# Onsager's bound, improved by the squares of the random-phase approximation: 6 electrons in 4 orbitals of the cyanomethyl anion with its N–C2 bond stretched to 1.40 Å

The cyanomethyl anion (C₂H₂N⁻, SMILES N#C[CH2-], with its heavy atoms numbered from the left), with its N–C2 bond stretched from 1.18 to 1.40 Å. Its heavy atoms lie in the xy plane. We keep 6 electrons in 4 localized RHF/6-31G orbitals, and freeze the other 16. Filled in the mean field: 1 = σ(N–C2), 2 = π(N–C2), 3 = πz(N–C2). Empty: 4 = πz*(N–C2).

H = Σ h_pq E_pq + ½ Σ (pq|rs) (E_pq E_rs − δ_qr E_ps), where E_pq = a†_p↑ a_q↑ + a†_p↓ a_q↓. It is defined by these rounded integrals, in units of 5 millihartree, with h_pq = h_qp and (pq|rs) = (qp|rs) = (rs|pq). Any others are zero.
h11 = −675, h22 = −508, h33 = −486, h44 = −456, h12 = −1, h34 = −47
(11|11) = 148, (11|22) = 105, (11|33) = 103, (11|44) = 107, (22|22) = 110, (22|33) = 87, (22|44) = 93, (33|33) = 92, (33|44) = 97, (44|44) = 106
(12|12) = 10, (13|13) = 12, (14|14) = 6, (23|23) = 4, (24|24) = 3, (34|34) = 31
(11|34) = 3, (22|12) = 1, (22|34) = 20, (33|34) = 4, (44|34) = 5
(12|34) = 1, (13|14) = −1, (23|24) = 2

Proved bounds are rounded outwards, the gaps between them come from the printed numbers, and a number after “at most” is rounded up. Means, estimates and other approximate numbers below are rounded one at a time, so a list of them can miss its exact total in the last digit, and one that shows as zero may just be small. The bounds and gains that are used to compare choices come from unrounded coefficients, so a proof with rounded ones can differ from them. Choices that are combined are tuned again together, so their gains do not simply add.

The aim is to bound the lowest energy E of 6 electrons from below, by writing H as nonnegative operators plus a one-electron operator. Write E12 for E_pq with p = 1 and q = 2, n1 = E11, T12 = E12 + E21 and |A|² = A†A.

## The repulsion as a sum of squares

Measure the densities from their mean-field values: δn1 = n1 − 2, δn2 = n2 − 2, δn3 = n3 − 2 and δn4 = n4. Let X_pq be δn_p for p = q and T_pq for p < q, and W = ½ Σ (pq|rs) X_pq X_rs, summed over p ≤ q and r ≤ s. Then H − W = Σ h_pq E_pq + J − S. Here J is the mean field's Hartree potential less its Hartree energy, and S = ½ Σ (pr|rq) E_pq is the self-interaction:
J = −1880 + 712 n1 + 604 n2 + 564 n3 + 594 n4 + 2 T12 + 54 T34
S = 88 n1 + 63.5 n2 + 69.5 n3 + 73 n4 + 0.5 T12 + 5 T34

Completing the square in each X in turn (a Cholesky factorization) writes W as a sum of squares of Hermitian operators, whose weights are all positive: δn1 74, δn2 18, δn3 7.4, δn4 1.8, T12 5.0, T13 6.0, T14 3.0, T23 2.0, T24 1.0, T34 10. Dropping W, as Onsager did, leaves
H ≥ −1880 − 51 n1 + 32.5 n2 + 8.5 n3 + 65 n4 + 0.5 T12 + 2 T34
A one-electron operator is least when the lowest eigenvectors of its matrix are filled with two electrons each. Its eigenvalues, rounded down, are −51.01, 8.42, 32.5 and 65.07, so E ≥ −1880 − 2·51.01 + 2·8.42 + 2·32.5 = −1900.18. Here and below, weights and slacks are shown rounded, but the weights' signs and the bounds on the eigenvalues were checked in exact arithmetic.

## A trial state

H is small enough to diagonalize numerically, so we use the ground state and its energy to choose a short trial state, allowing up to seven configurations and 26 determinants in all. For an upper bound, mix these configurations, where |2220⟩ means a†_1↑ a†_1↓ a†_2↑ a†_2↓ a†_3↑ a†_3↓ acting on the vacuum, and so on:
φ1 = |2220⟩
φ2 = |2202⟩
The determinant |2220⟩ has the energy −2·675 − 2·508 − 2·486 + 148 + 110 + 92 + 4·105 + 4·103 + 4·87 − 2·10 − 2·12 − 2·4 = −1860. By the Slater–Condon rules, the lower triangle of ⟨φi|H + 1860|φj⟩ is
φ1: 0
φ2: 31, 128
Take ψ = 50 φ1 − 11 φ2. Then ⟨ψ|H + 1860|ψ⟩ = −18612 and ⟨ψ|ψ⟩ = 2621, so E ≤ −1860 − 18612/2621 ≤ −1867.10.

## Where the slack is

Dropping W treats every X as if it could stay at zero. But in |2220⟩ a transition density T_ia, from an orbital i to an emptier orbital a, has ⟨T_ia²⟩ = n_i − n_a, so the loss should be near ½ Σ (n_i − n_a)(ia|ia) = 6 + 3 + 31 = 40. The bounds are in fact about 33.08 apart, of which ⟨W⟩ in ψ is 27.68, and 5.40 is the one-electron operator's mean in ψ above its minimum.

## Squares that nearly vanish on the ground state

The de-excitation E_ia gives zero on the mean-field state, so a square built around it wastes little. With a little T_ia added, w E_ia + c T_ia = (w + c) E_ia + c E_ai has the form of an annihilation operator of the random-phase approximation. For any C = Σ c_pq X_pq and w > 0,
|w E_ia + C|²/w = w E_ai E_ia + ½ (T_ia C + C T_ia) + C²/w + ½ [E_ai − E_ia, C].
The two middle terms come out of W. The commutator is a one-electron operator, by [E_pq, E_rs] = δ_qr E_ps − δ_ps E_rq. The first term has to be paid for by the gap between the two orbitals' levels, which are the coefficients of n_i and n_a in the bound on H above. The operator E_ai E_ia is at most 2, and vanishes if a is empty or i is full, so for any split w = u + v with u, v ≥ 0,
2u (2 − n_i) + 2v n_a − w E_ai E_ia ≥ 0.
Subtracting this from H raises level i by 2u and lowers level a by 2v. For an estimate take C = c T_ia alone. It uses up the term ½ K T_ia² of W, where K = (ia|ia), when c + c²/w = K/2, and its commutator c (n_a − n_i) then gains c for each electron that i has more than a. The levels meet when 2w + 2c reaches their gap Δ, which gives c = KΔ/(2K + 2Δ).

| excitation i → a | K | Δ | c | w | estimated gain |
| --- | --- | --- | --- | --- | --- |
| 1 → 4 | 6 | 116 | 2.852 | 55.1 | 5.7 |
| 2 → 4 | 3 | 32.5 | 1.37 | 14.9 | 2.7 |
| 3 → 4 | 31 | 56.5 | 10.01 | 18.2 | 20.0 |

Excitations that share an orbital have to share its distance from the Fermi level, so begin with the best set that share none, leaving out any that gains under a tenth as much as the largest. That is 3 → 4 alone, for an estimated gain of 20.0. Once T_ia² is used up, W can stay positive only if its other terms with T_ia go too. So each further X_pq enters C with about (ia|pq)/(1 + 2c/w), less whatever any other squares already take of that coupling. Since all the levels have to fit around one Fermi level, we take w and its split into u and v from a numerical optimization of every coefficient, and then tune them to suit this rule for C.

For 3 → 4 take u = 8.2 and v = 7:
32.8 − 16.4 n3 + 14 n4 − 15.2 E43E34 ≥ 0
|15.2 E34 + C34|²/15.2 ≥ 0, with C34 = 9.52 T34 + 1.3 δn1 + 8.9 δn2 + 1.8 δn3 + 2.2 δn4 + 0.4 T12
½ [E43 − E34, C34] = −9.52 n3 + 9.52 n4 − 0.2 T34

Subtract all these nonnegative operators from H. An exact Cholesky factorization confirms that what remains of W is still a sum of squares. Its terms in the T_ia² are roughly
3.0 T14² + 1.5 T24² + 0.017 T34²
Dropping it leaves
H ≥ −1912.8 − 51 n1 + 32.5 n2 + 34.42 n3 + 41.48 n4 + 0.5 T12 + 2.2 T34
Its eigenvalues, rounded down, are −51.01, 32.5, 33.79 and 42.1, so E ≥ −1912.8 − 2·51.01 + 2·32.5 + 2·33.79 = −1882.24.

The lower bound is at most 15.14 below the upper bound. Evaluating each nonnegative part in ψ shows where that slack lies.

| part | slack |
| --- | --- |
| the bound on E43E34 | 1.40 |
| the square for 3 → 4 | 2.09 |
| what remains of W | 9.71 |
| the one-electron part | 1.93 |
| rounding of the total and of the rows above | 0.01 |

## What to add next

- A square for another excitation takes its exchange integral out of W, but competes for the same gaps.
- The bound on E_ai E_ia is loose when both electrons have moved from i to a. Squares of pair operators can put that slack to use. A plain square leaves a loss of K − 2c = K²/(K + Δ), which is roughly twice the pair's true correlation energy, so they should win back about half of that.
- Any sum q of the δn is an integer, so q(q + 1) ≥ 0 and q(q − 1) ≥ 0. Subtracting a multiple of the first spends some of W to lower those orbitals' levels, and of the second to raise them, which can leave more room for u and v.
- A leftover term in T_ia lets the one-electron part mix i and a without paying any repulsion. Centring the squares on another density adds that density's potential, which can cancel the term.

With every coefficient optimized numerically, the inequalities used so far would give about −1882.09. The table has a selection of candidates. The last column is how much each candidate would add to that, optimized in the same way (computed, not proved).

| candidate | evidence | gain |
| --- | --- | --- |
| a square for 1 → 4 | what remains of W's T14² term is 5.7 in ψ, and level 4 is now 92.5 above level 1 | 5.59 |
| a square for 2 → 4 | what remains of W's T24² term is 2.9 in ψ, and level 4 is now 9.0 above level 2 | 3.47 |
| pair squares for 3 → 4 | ½ K²/(K + Δ) ≈ 5.49 | 3.02 |
| a downward shift of levels 3 and 4 | now at 34.4 and 41.5 | 0.00 |
| an upward shift of levels 3 and 4 | now at 34.4 and 41.5 | 0.00 |
| new centres | T34 has the coefficient 2.2, and level 4 is now 7.1 above level 3 | 2.07 |

Go through the best candidates in order of gain, keeping each that still adds enough to those already kept, up to three now and two more in a second and last round. What counts as enough is set afresh in each round, from its best gain and the distance to the upper bound. Take a square for 1 → 4, a square for 2 → 4 and pair squares for 3 → 4, for a bound of about −1870.16.

After that the others would add: a downward shift of levels 3 and 4, 0.00; an upward shift of levels 3 and 4, 0.17; new centres, 0.92.

Take new centres as well, for a bound of about −1869.24.

## The improved proof

Start again from Onsager's form of H, with new weights and with operators D in place of the C. The weights are found as before, and the D follow the same rule as the C. With that rule and the rounding, the proof can fall short of the optimized bound.

With the pair operator P_p = a_p↓ a_p↑, the bound on E_ai E_ia still holds after subtracting 2u |P_i†|² + 2v |P_a|². Put in their place 2u |P_i† + t P_a†|² + 2v |P_a + t P_i|², which nearly vanish if −t is near the amplitude for moving the pair from i to a. Since 2 (P_a†P_i + P_i†P_a) = T_ia² − 2 E_ai E_ia + n_a − n_i, 2|P_i|² ≤ n_i and 2|P_a†|² ≤ 2 − n_a, that gives
2u (2 − n_i) + 2v n_a + ½ s (T_ia² + n_a − n_i) + u t² (2 − n_a) + v t² n_i − w E_ai E_ia ≥ 0,
where s = 2 (u + v) t and w = u + v + s. We round u t² and v t² up.

For 3 → 4 take u = 14.5, v = 0 and s = 8.2, so that t ≈ 0.28:
60.32 − 33.1 n3 + 2.94 n4 + 4.1 T34² − 22.7 E43E34 ≥ 0
|22.7 E34 + D34|²/22.7 ≥ 0, with D34 = 8.33 T34 + 1.7 δn1 + 11.5 δn2 + 2.3 δn3 + 2.9 δn4 + 0.6 T12
½ [E43 − E34, D34] = −8.33 n3 + 8.33 n4 − 0.3 T34

For 1 → 4 take u = 48.9 and v = 0:
195.6 − 97.8 n1 − 48.9 E41E14 ≥ 0
|48.9 E14 + D14|²/48.9 ≥ 0, with D14 = 2.83 T14 − 0.9 T13
½ [E41 − E14, D14] = −2.83 n1 + 2.83 n4 − 0.45 T34

For 2 → 4 take u = 8.7 and v = 0:
34.8 − 17.4 n2 − 8.7 E42E24 ≥ 0
|8.7 E24 + D24|²/8.7 ≥ 0, with D24 = 1.3 T24 + 1.5 T23
½ [E42 − E24, D24] = −1.3 n2 + 1.3 n4 + 0.75 T34

To recentre, replace each X by X − x in the D and in what remains of W, and each E_ia in its square by E_ia − x_ia/2. These squares stay nonnegative, and the commutators don't change. The x are tuned numerically along with the weights, and x_ia tends to have the opposite sign to the leftover coefficient of T_ia:
−0.02 for δn2, −0.1 for δn3, 0.16 for δn4, −0.06 for T34
The old squares minus the new ones is linear in the X, and joins the one-electron part. It is Σ (pq|rs) x_pq (X_rs − ½ x_rs) + ½ Σ (w − 2s) x_ia (T_ia − ½ x_ia). That comes to
−23.54467 + 4.54 n1 + 2.78 n2 + 4.34 n3 + 5.1 n4 − 0.08 T12 − 2.049 T34

Subtract all these nonnegative operators from H. An exact Cholesky factorization confirms that what remains of W is still a sum of squares. Its terms in the T_ia² are roughly
0.0062 T14² + 0.0057 T24² + 0.013 T34²
Dropping it leaves
H ≥ −2194.26467 + 54.17 n1 + 53.98 n2 + 54.27 n3 + 54.7 n4 + 0.42 T12 − 0.049 T34
Its eigenvalues, rounded down, are 53.64, 54.26, 54.5 and 54.7, so E ≥ −2194.26467 + 2·53.64 + 2·54.26 + 2·54.5 = −1869.46467.

The lower bound is at most 2.37 below the upper bound. Evaluating each nonnegative part in ψ shows where that slack lies.

| part | slack |
| --- | --- |
| the bound on E43E34 | 0.11 |
| the square for 3 → 4 | 0.26 |
| the bound on E41E14 | 0.00 |
| the square for 1 → 4 | 0.31 |
| the bound on E42E24 | 0.00 |
| the square for 2 → 4 | 0.39 |
| what remains of W | 1.21 |
| the one-electron part | 0.08 |
| rounding of the total and of the rows above | 0.01 |

## Result

So, rounding outwards, −1869.47 ≤ E ≤ −1867.10 is proved for this Hamiltonian. The window is 2.37 wide (about 12 millihartree), against the 7.1 by which the upper bound lies below the mean-field determinant. Diagonalizing in floating point gives E ≈ −1867.21, which isn't part of the proof.

# The same method for two lone pairs of trioxidane

Trioxidane (H₂O₃, SMILES OOO, with its heavy atoms numbered from the left). We keep 4 electrons in 4 localized RHF/cc-pVDZ orbitals, and freeze the other 22. Filled in the mean field: 1 = sp(O1), 2 = p(O1). Empty: 3 = outer p(O1), 4 = outer sp(O1). Outer orbitals lie beyond the valence shells. The exchange integrals (pq|pq) listed below are rounded up, to keep the repulsion positive.

H = Σ h_pq E_pq + ½ Σ (pq|rs) (E_pq E_rs − δ_qr E_ps), where E_pq = a†_p↑ a_q↑ + a†_p↓ a_q↓. It is defined by these rounded integrals, in units of 5 millihartree, with h_pq = h_qp and (pq|rs) = (qp|rs) = (rs|pq). Any others are zero.
h11 = −628, h22 = −538, h33 = −232, h44 = −227, h13 = −11, h14 = 110, h23 = 114, h24 = 10, h34 = 1
(11|11) = 182, (11|22) = 146, (11|33) = 127, (11|44) = 150, (22|22) = 155, (22|33) = 131, (22|44) = 123, (33|33) = 119, (33|44) = 111, (44|44) = 134
(12|12) = 21, (13|13) = 9, (14|14) = 34, (23|23) = 31, (24|24) = 7, (34|34) = 14
(11|13) = 5, (11|14) = −46, (11|23) = −41, (11|24) = −4, (11|34) = −2, (22|13) = 3, (22|14) = −34, (22|23) = −40, (22|24) = −3, (22|34) = 1, (33|12) = −3, (33|13) = 4, (33|14) = −28, (33|23) = −31, (33|24) = −2, (33|34) = −2, (44|12) = 3, (44|13) = 2, (44|14) = −32, (44|23) = −30, (44|24) = −3
(12|13) = −9, (12|14) = −1, (12|23) = 1, (12|24) = −4, (12|34) = 15, (13|14) = −2, (13|23) = −3, (13|24) = 6, (13|34) = −5, (14|23) = 24, (14|24) = 3, (23|24) = 2, (24|34) = −2

The aim is to bound the lowest energy E of 4 electrons from below, by writing H as nonnegative operators plus a one-electron operator.

## The repulsion as a sum of squares

Measure the densities from their mean-field values: δn1 = n1 − 2, δn2 = n2 − 2, δn3 = n3 and δn4 = n4. Then H − W = Σ h_pq E_pq + J − S.
J = −1258 + 656 n1 + 602 n2 + 516 n3 + 546 n4 + 16 T13 − 160 T14 − 162 T23 − 14 T24 − 2 T34
S = 123 n1 + 107 n2 + 86.5 n3 + 94.5 n4 + 5 T13 − 43.5 T14 − 41 T23 − 3.5 T24 − T34

Completing the square in each X in turn (a Cholesky factorization) writes W as a sum of squares of Hermitian operators, whose weights are all positive: δn1 91, δn2 19, δn3 4.0, δn4 3.9, T12 8.6, T13 2.4, T14 9.2, T23 5.1, T24 0.81, T34 1.2. Dropping W, as Onsager did, leaves
H ≥ −1258 − 95 n1 − 43 n2 + 197.5 n3 + 224.5 n4 − 6.5 T14 − 7 T23 − 0.5 T24
Its eigenvalues, rounded down, are −95.14, −43.21, 197.7 and 224.63, so E ≥ −1258 − 2·95.14 − 2·43.21 = −1534.7.

## A trial state

H is small enough to diagonalize numerically, so we use the ground state and its energy to choose a short trial state, allowing up to seven configurations and 26 determinants in all. For an upper bound, mix these configurations, where |2200⟩ means a†_1↑ a†_1↓ a†_2↑ a†_2↓ acting on the vacuum, and so on:
φ1 = |2200⟩
φ2 = |↑↑↓↓⟩ − 2|↑↓↑↓⟩ + |↑↓↓↑⟩ + |↓↑↑↓⟩ − 2|↓↑↓↑⟩ + |↓↓↑↑⟩
φ3 = |2020⟩
φ4 = |0202⟩
φ5 = |0220⟩
φ6 = |2002⟩
φ7 = |0022⟩
The determinant |2200⟩ has the energy −2·628 − 2·538 + 182 + 155 + 4·146 − 2·21 = −1453. By the Slater–Condon rules, the lower triangle of ⟨φi|H + 1453|φj⟩ is
φ1: 0
φ2: 144, 7800
φ3: 31, 54, 524
φ4: 34, 54, 0, 690
φ5: 9, −90, 21, 14, 649
φ6: 7, −90, 14, 21, 0, 591
φ7: 0, 144, 34, 31, 7, 9, 1204
Take ψ = 500 φ1 − 9 φ2 − 28 φ3 − 24 φ4 − 7 φ5 − 6 φ6 + 3 φ7. Then ⟨ψ|H + 1453|ψ⟩ = −1546429 and ⟨ψ|ψ⟩ = 252426, so E ≤ −1453 − 1546429/252426 ≤ −1459.12.

## Where the slack is

Dropping W treats every X as if it could stay at zero. But in |2200⟩ a transition density T_ia, from an orbital i to an emptier orbital a, has ⟨T_ia²⟩ = n_i − n_a, so the loss should be near ½ Σ (n_i − n_a)(ia|ia) = 9 + 34 + 31 + 7 = 81. The bounds are in fact about 75.58 apart, of which ⟨W⟩ in ψ is 69.54, and 6.04 is the one-electron operator's mean in ψ above its minimum.

## Squares that nearly vanish on the ground state

| excitation i → a | K | Δ | c | w | estimated gain |
| --- | --- | --- | --- | --- | --- |
| 1 → 3 | 9 | 292.5 | 4.37 | 141.9 | 8.7 |
| 1 → 4 | 34 | 319.5 | 15.36 | 144.4 | 30.7 |
| 2 → 3 | 31 | 240.5 | 13.73 | 106.5 | 27.5 |
| 2 → 4 | 7 | 267.5 | 3.41 | 130.3 | 6.8 |

Excitations that share an orbital have to share its distance from the Fermi level, so begin with the best set that share none, leaving out any that gains under a tenth as much as the largest. That is 1 → 4 and 2 → 3, for an estimated gain of 58.2. Once T_ia² is used up, W can stay positive only if its other terms with T_ia go too. So each further X_pq enters C with about (ia|pq)/(1 + 2c/w), less whatever any other squares already take of that coupling.

For 1 → 4 take u = 72 and v = 65:
288 − 144 n1 + 130 n4 − 137 E41E14 ≥ 0
|137 E14 + C14|²/137 ≥ 0, with C14 = 14.75 T14 − 34 δn1 − 24.1 δn2 − 20 δn3 − 23.5 δn4 − 0.9 T12 − 1.3 T13 + 11.66 T23 + 2.3 T24
½ [E41 − E14, C14] = −14.75 n1 + 14.75 n4 − 1.15 T12 − 5.25 T14 − 0.45 T24 − 0.65 T34

For 2 → 3 take u = 43 and v = 47:
172 − 86 n2 + 94 n3 − 90 E32E23 ≥ 0
|90 E23 + C23|²/90 ≥ 0, with C23 = 12.7 T23 − 27.5 δn1 − 28 δn2 − 21.5 δn3 − 20.3 δn4 + 0.9 T12 − 2.2 T13 + 7.66 T14 + 1.3 T24
½ [E32 − E23, C23] = −12.7 n2 + 12.7 n3 + 1.1 T12 + 0.45 T13 − 3.25 T23 + 0.65 T34

Subtract all these nonnegative operators from H. An exact Cholesky factorization confirms that what remains of W is still a sum of squares. Its terms in the T_ia² are roughly
4.4 T13² + 0.010 T14² + 0.016 T23² + 3.4 T24²
Dropping it leaves
H ≥ −1718 + 63.75 n1 + 55.7 n2 + 90.8 n3 + 79.75 n4 + 0.05 T12 − 0.45 T13 − 1.25 T14 − 3.75 T23 − 0.05 T24
Its eigenvalues, rounded down, are 55.3, 63.64, 79.84 and 91.2, so E ≥ −1718 + 2·55.3 + 2·63.64 = −1480.12.

The lower bound is at most 21.00 below the upper bound.

| part | slack |
| --- | --- |
| the bound on E41E14 | 0.99 |
| the square for 1 → 4 | 0.93 |
| the bound on E32E23 | 0.80 |
| the square for 2 → 3 | 1.20 |
| what remains of W | 15.54 |
| the one-electron part | 1.53 |
| rounding of the total and of the rows above | 0.01 |

## What to add next

With every coefficient optimized numerically, the inequalities used so far would give about −1479.90. The table has a selection of candidates. The last column is how much each candidate would add to that, optimized in the same way (computed, not proved).

| candidate | evidence | gain |
| --- | --- | --- |
| a square for 1 → 3 | what remains of W's T13² term is 8.5 in ψ, and level 3 is now 27.1 above level 1 | 7.37 |
| a square for 2 → 4 | what remains of W's T24² term is 6.7 in ψ, and level 4 is now 24.1 above level 2 | 5.44 |
| pair squares for 1 → 4 | ½ K²/(K + Δ) ≈ 1.64 | 1.42 |
| pair squares for 2 → 3 | ½ K²/(K + Δ) ≈ 1.77 | 1.57 |
| a downward shift of levels 1 and 4 | now at 63.8 and 79.8 | 0.00 |
| an upward shift of levels 1 and 4 | now at 63.8 and 79.8 | 0.00 |
| new centres | T23 has the coefficient −3.8, and level 3 is now 35.1 above level 2 | 1.55 |

Take a square for 1 → 3, a square for 2 → 4 and pair squares for 2 → 3, for a bound of about −1466.37.

After that the others would add: pair squares for 1 → 4, 1.69; a downward shift of levels 1 and 4, 0.00; an upward shift of levels 1 and 4, 0.00; new centres, 0.90.

Take pair squares for 1 → 4 and new centres as well, for a bound of about −1464.00.

## The improved proof

Start again from Onsager's form of H, with new weights and with operators D in place of the C.

For 1 → 4 take u = 50.1, v = 50.1 and s = 13, so that t ≈ 0.06:
200.84 − 106.48 n1 + 106.48 n4 + 6.5 T14² − 113.2 E41E14 ≥ 0
|113.2 E14 + D14|²/113.2 ≥ 0, with D14 = 8.85 T14 − 34.7 δn1 − 24.3 δn2 − 20.3 δn3 − 24 δn4 − 1.1 T12 − 1.16 T13 + 11.01 T23 + 1.99 T24
½ [E41 − E14, D14] = −8.85 n1 + 8.85 n4 − 0.995 T12 − 5.35 T14 − 0.55 T24 − 0.58 T34

For 2 → 3 take u = 42, v = 46.1 and s = 11, so that t ≈ 0.06:
168.34 − 89.32 n2 + 97.53 n3 + 5.5 T23² − 99.1 E32E23 ≥ 0
|99.1 E23 + D23|²/99.1 ≥ 0, with D23 = 8.23 T23 − 29.2 δn1 − 30.2 δn2 − 23.1 δn3 − 21.7 δn4 + 0.9 T12 − 1.83 T13 + 9.64 T14 + 1.17 T24 − 0.1 T34
½ [E32 − E23, D23] = −8.23 n2 + 8.23 n3 + 0.915 T12 + 0.45 T13 − 3.55 T23 + 0.05 T24 + 0.585 T34

For 1 → 3 take u = 23.8 and v = 6:
95.2 − 47.6 n1 + 12 n3 − 29.8 E31E13 ≥ 0
|29.8 E13 + D13|²/29.8 ≥ 0, with D13 = 3.77 T13 + 2.9 δn1 + 1.3 δn2 + 2.3 δn3 + 0.8 δn4 − 6.9 T12 − 0.3 T14 − 0.55 T23 + 2.7 T24 − 3.8 T34
½ [E31 − E13, D13] = −3.77 n1 + 3.77 n3 + 0.275 T12 + 0.3 T13 + 1.9 T14 − 3.45 T23 − 0.15 T34

For 2 → 4 take u = 6.7 and v = 17.3:
26.8 − 13.4 n2 + 34.6 n4 − 24 E42E24 ≥ 0
|24 E24 + D24|²/24 ≥ 0, with D24 = 2.86 T24 − 2.1 δn1 − 1.3 δn2 − 0.9 δn3 − 1.4 δn4 − 2.2 T12 + 2.18 T13 + 0.42 T14 + 0.28 T23 − T34
½ [E42 − E24, D24] = −2.86 n2 + 2.86 n4 − 0.21 T12 − 1.1 T14 + 0.5 T23 + 0.05 T24 + 0.14 T34

To recentre, replace each X by X − x in the D and in what remains of W, and each E_ia in its square by E_ia − x_ia/2. The x are tuned numerically along with the weights, and x_ia tends to have the opposite sign to the leftover coefficient of T_ia:
−0.02 for δn1, −0.02 for δn2, 0.02 for δn3, 0.02 for δn4, 0.02 for T12, 0.02 for T13, 0.02 for T14, −0.02 for T34
The old squares minus the new ones is linear in the X, and joins the one-electron part. It is Σ (pq|rs) x_pq (X_rs − ½ x_rs) + ½ Σ (w − 2s) x_ia (T_ia − ½ x_ia). That comes to
6.7255 − 1.8 n1 − 1.58 n2 − 1.06 n3 − 1.1 n4 − 0.08 T12 + 0.318 T13 + 1.892 T14 + 0.84 T23 + 0.18 T24 − 0.1 T34

Subtract all these nonnegative operators from H. An exact Cholesky factorization confirms that what remains of W is still a sum of squares. Its terms in the T_ia² are roughly
0.0094 T13² + 0.010 T14² + 0.0023 T23² + 0.0058 T24²
Dropping it leaves
H ≥ −1742.4545 + 69.9 n1 + 69.23 n2 + 74.91 n3 + 70.61 n4 − 0.065 T12 − 0.432 T13 − 0.058 T14 + 0.34 T23 + 0.13 T24 − 0.095 T34
Its eigenvalues, rounded down, are 69.19, 69.85, 70.62 and 74.96, so E ≥ −1742.4545 + 2·69.19 + 2·69.85 = −1464.3745.

The lower bound is at most 5.26 below the upper bound.

| part | slack |
| --- | --- |
| the bound on E41E14 | 0.36 |
| the square for 1 → 4 | 0.50 |
| the bound on E32E23 | 0.25 |
| the square for 2 → 3 | 0.42 |
| the bound on E31E13 | 0.53 |
| the square for 1 → 3 | 1.23 |
| the bound on E42E24 | 0.43 |
| the square for 2 → 4 | 0.93 |
| what remains of W | 0.34 |
| the one-electron part | 0.25 |
| rounding of the total and of the rows above | 0.02 |

## Result

So, rounding outwards, −1464.38 ≤ E ≤ −1459.12 is proved for this Hamiltonian. The window is 5.26 wide (about 26 millihartree), against the 6.12 by which the upper bound lies below the mean-field determinant. Diagonalizing in floating point gives E ≈ −1459.30, which isn't part of the proof.